Bounds on the lowest ²A₁ and ⁴E levels of HeH₄³⁺ (centred tetrahedron, R = 1 bohr)

Three electrons move in the continuum around fixed nuclei: He, H(2), H(3) and H(4) form a regular tetrahedron, at a distance R from H(1) at its centre, where R = 1. In atomic units Ĥ = h₁ + h₂ + h₃ + 1/r₁₂ + 1/r₁₃ + 1/r₂₃, with h = −∇²/2 − 1/r_H(1) − 2/r_He − 1/r_H(2) − 1/r_H(3) − 1/r_H(4). Energies omit the nuclear repulsion, 3·1/1 + 2/1 + 3·1/1.633 + 3·2/1.633 ≈ 10.511. The point group is C3v, with H(1) at (0, 0, 0.17), He at (0, 0, −0.83) and H(2) at (0.94, 0, 0.50) and the others placed by symmetry. In each of the sectors ²A₁ (totally symmetric) and ⁴E (transforming like x), the levels are E₀ ≤ E₁ ≤ …, with each multiplet counted once. Enclose E₀.

Bounds are rounded outwards (lower ones and ρ down, upper ones up). Percentage gaps come from the printed numbers.

The simplest bound unites the centres. With the hydrogen-like g_A = −∇²/2 − 6/r_A, h = (1/6)g_H(1) + (1/3)g_He + (1/6)g_H(2) + (1/6)g_H(3) + (1/6)g_H(4), so dropping the repulsion and filling each g's shells gives at least −40.5 for doublets (1s² 2s) and −27 for quartets (1s 2s 2p). The states of h below −0.89 are counted by the eigenvalues above 1 of its Birman–Schwinger kernel. Expanding that in 1925 Sturmians, with a bound on the rest, shows that eigenvalue number 30 is at most 0.959, so there are only 29: 10×a₁ + 9×e + a₂. Gaussian orbitals |i⟩ approximate those, and 3×a₁ + 2×e more allow for correlation. Bounds on their residuals prove h ≥ Σ eᵢ|i⟩⟨i| − 0.89(1 − P), where P projects on all 36. These are the main ones used below, with their radius about the centre of charge, their mean inverse distance from each kind of centre (which shows where they sit) and their e:

orbital | √⟨r²⟩ | ⟨1/r_H(1)⟩ | ⟨1/r_He⟩ | ⟨1/r_H(2)⟩ | e
1a₁ | 0.912 | 1.46 | 1.59 | 0.82 | −5.240
2a₁ | 1.19 | 1.11 | 1.40 | 0.83 | −3.822
1e | 1.39 | 0.90 | 0.70 | 0.87 | −3.144
3a₁ | 1.98 | 0.86 | 0.65 | 0.58 | −2.349
4a₁ | 2.0 | 0.64 | 0.69 | 0.60 | −2.019
2e | 1.9 | 0.61 | 0.66 | 0.60 | −1.978
3e | 2.1 | 0.57 | 0.51 | 0.55 | −1.809
1a₂ | 3.3 | 0.36 | 0.34 | 0.37 | −1.101

Without repulsion a configuration has its bare energy, the sum of its e. Bazley's projection restores part of the repulsion: by Cauchy–Schwarz, 1/r₁₂ is at least the operator that is (Q r₁₂ Q)⁻¹ on a set Q of orbital pairs and 0 elsewhere. One use of it is to split Ĥ into pairs, as half the sum of hᵢ + hⱼ + 2/rᵢⱼ. Each term is then above −7.736 (³A₁) as a triplet and −8.558 (¹A₁) as a singlet. That gives (3/4)(−7.736 − 8.558) ≥ −12.221 for doublets, which have on average 3/2 pairs of each kind, and (3/2)(−7.736) ≥ −11.604 for quartets, whose three pairs are all triplets. With the three projected repulsions kept together, a state with an electron outside P is only known to lie above the other two electrons' bound plus that electron's −0.89. That is a ceiling on the bounds, at −9.465 − 0.89 = −10.355 for doublets and −8.382 − 0.89 = −9.272 for quartets. With all pairs in Q, the sectors with the lowest bounds are:

sector | lowest configuration | bare | configurations | E₀ ≥
²A₁ | (1a₁)² 2a₁ | −5.240 − 5.240 − 3.822 = −14.302 | 2875 | −11.790
²E | (1a₁)² 1e | −5.240 − 5.240 − 3.144 = −13.624 | 5181 | −11.311
²A₂ | (1a₁)² 1a₂ | −5.240 − 5.240 − 1.101 = −11.581 | 2303 | ceiling
⁴E | 1a₁ 2a₁ 1e | −5.240 − 3.822 − 3.144 = −12.206 | 2376 | −10.314
⁴A₁ | 1a₁ 2a₁ 3a₁ | −5.240 − 3.822 − 2.349 = −11.411 | 1232 | −9.722
⁴A₂ | 1a₁ (1e)² | −5.240 − 3.144 − 3.144 = −11.528 | 1156 | −9.713

The next bare energies in ²A₁ are 1a₁ (2a₁)² at −12.884, (1a₁)² 3a₁ at −12.829 and (1a₁)² 4a₁ at −12.499. The next bare energies in ⁴E are 1a₁ 2a₁ 2e at −11.040, 1a₁ 2a₁ 3e at −10.871 and 1a₁ 1e 3a₁ at −10.733. With Q limited to pairs of the lowest orbitals (30 s in all), the ceiling and the first two levels' bounds are:

orbitals | ²A₁ ceiling | E₀ ≥ | E₁ ≥ | ⁴E ceiling | E₀ ≥ | E₁ ≥
2 | −10.453 | −11.990 | −11.913 | −9.329 | −11.584 | −10.735
4 | −10.439 | −11.972 | −11.899 | −9.329 | −10.432 | −10.418
5 | −10.413 | −11.936 | −11.543 | −9.313 | −10.411 | −10.402
8 | −10.409 | −11.912 | −11.221 | −9.305 | −10.392 | −10.225
13 | −10.402 | −11.888 | −10.832 | −9.299 | −10.364 | −9.546
19 | −10.395 | −11.877 | −10.823 | −9.294 | −10.358 | −9.493
29 | −10.391 | −11.866 | −10.814 | −9.291 | −10.348 | −9.398
31 | −10.371 | −11.834 | −10.783 | −9.283 | −10.336 | −9.389
36 | −10.355 | −11.790 | −10.759 | −9.272 | −10.314 | −9.371

For a normalized ψ of K symmetrized correlated Gaussians, λ = ⟨Ĥ⟩ is an upper bound and r = (Ĥ − λ)ψ is the residual. If λ < ρ ≤ E₁, then (Ĥ − E₀)(Ĥ − ρ) ≥ 0, which gives Temple's E₀ ≥ λ − ‖r‖²/(ρ − λ). Even with half its kinetic energy, h is certified to stay above −7.4. So with T the electrons' kinetic energy and any s > 0, Ĥ + c ≥ (T + s)/2 for c = 22.2 + s/2. Dividing the product by Ĥ + c discounts the residual's short wavelengths, and gives the weighted bound E₀ ≥ λ − μ(ρ + c)/(ρ − λ) for a certified μ ≥ 2⟨r|(T + s)⁻¹|r⟩. Both norms are rounded up far enough to cover the rounding of λ.

²A₁ has ρ = −10.759, s = 5 and c = 24.7:

K | λ | ‖r‖² | μ | Temple's bound | weighted bound | seconds
2 | −11.311 | 9.09 | 0.441 | −27.8 | −22.449 | 0.2
4 | −11.467 | 8.97 | 0.312 | −24.2 | −17.611 | 0.6
8 | −11.603 | 6.54 | 0.138 | −19.36 | −13.883 | 1.7
16 | −11.651 | 4.82 | 0.0666 | −17.06 | −12.692 | 5.3
32 | −11.679 | 2.80 | 0.0198 | −14.73 | −11.980 | 15
64 | −11.6866 | 1.51 | 0.00629 | −13.32 | −11.7812 | 54
128 | −11.6887 | 0.714 | 0.00163 | −12.457 | −11.7132 | 210

In the last row ρ − λ = 0.9297, so the weighted bound subtracts 0.00163·13.941/0.9297 ≤ 0.0245.

⁴E has ρ = −9.371, s = 5 and c = 24.7:

K | λ | ‖r‖² | μ | Temple's bound | weighted bound | seconds
2 | −10.020 | 7.63 | 0.300 | −21.8 | −17.106 | 0.2
4 | −10.124 | 5.86 | 0.171 | −17.91 | −13.606 | 0.4
8 | −10.217 | 4.75 | 0.0882 | −15.84 | −11.816 | 1.1
16 | −10.251 | 3.04 | 0.0368 | −13.71 | −10.893 | 4.6
32 | −10.265 | 1.96 | 0.0148 | −12.46 | −10.519 | 15
64 | −10.2718 | 1.04 | 0.00444 | −11.43 | −10.3474 | 48
128 | −10.2734 | 0.651 | 0.00129 | −10.995 | −10.2954 | 200

In the last row ρ − λ = 0.9024, so the weighted bound subtracts 0.00129·15.329/0.9024 ≤ 0.0220.

Here are the lower bounds together. In brackets is each one's gap to the best upper bound, relative to the ionization energy (the ion's ground energy, from a separate trial function, less this level's upper bound: −9.409 + 11.688 = 2.279 for ²A₁) and the mean electron repulsion (1.825 for ⁴E).

method | ²A₁ | ⁴E
united centres | −40.5 (1264%) | −27 (917%)
bare | −14.302 (115%) | −12.206 (106%)
pairs | −12.221 (23%) | −11.604 (73%)
Bazley, 36 orbitals | −11.790 (4.4%) | −10.314 (2.2%)
Temple | −12.457 (34%) | −10.995 (40%)
weighted | −11.7132 (1.1%) | −10.2954 (1.2%)
E₀ ∈ | [−11.7132, −11.6887] | [−10.2954, −10.2734]

⁴E − ²A₁ is in [1.3933, 1.4398], and the first row whose bound on ⁴E proves that order is "pairs". Adding at least 10.511 for the centres puts ²A₁ above −1.203, at least 2.144 above separated ground-state He + H + H⁺ + H⁺ + H⁺ (at most −(2 − 5/16)² − 1/2 ≤ −3.347, by a screened 1s² trial function). Adding at least 10.511 for the centres puts ⁴E above 0.215, at least 3.215 above separated ground-state He⁺ + H + H + H⁺ + H⁺ (−2 − 1/2 − 1/2 = −3). The lowest doublet is ²A₁, as the same methods give ²E ≥ −11.311 and at least −10.355 in every other sector. The lowest quartet is ⁴E, as the same methods give ⁴A₁ ≥ −9.722 and ⁴A₂ ≥ −9.713. The last trial functions have these means, which are not bounds (Σ runs over the electrons or their pairs, and equivalent centres are averaged):

state | kinetic energy | r₁₂ | Σ1/rᵢⱼ | Σ1/r_H(1) | Σ1/r_He | Σ1/r_H(2)
²A₁ | 5.053 | 1.58 | 2.387 | 3.683 | 4.059 | 2.443
⁴E | 5.411 | 1.88 | 1.825 | 3.189 | 3.499 | 2.441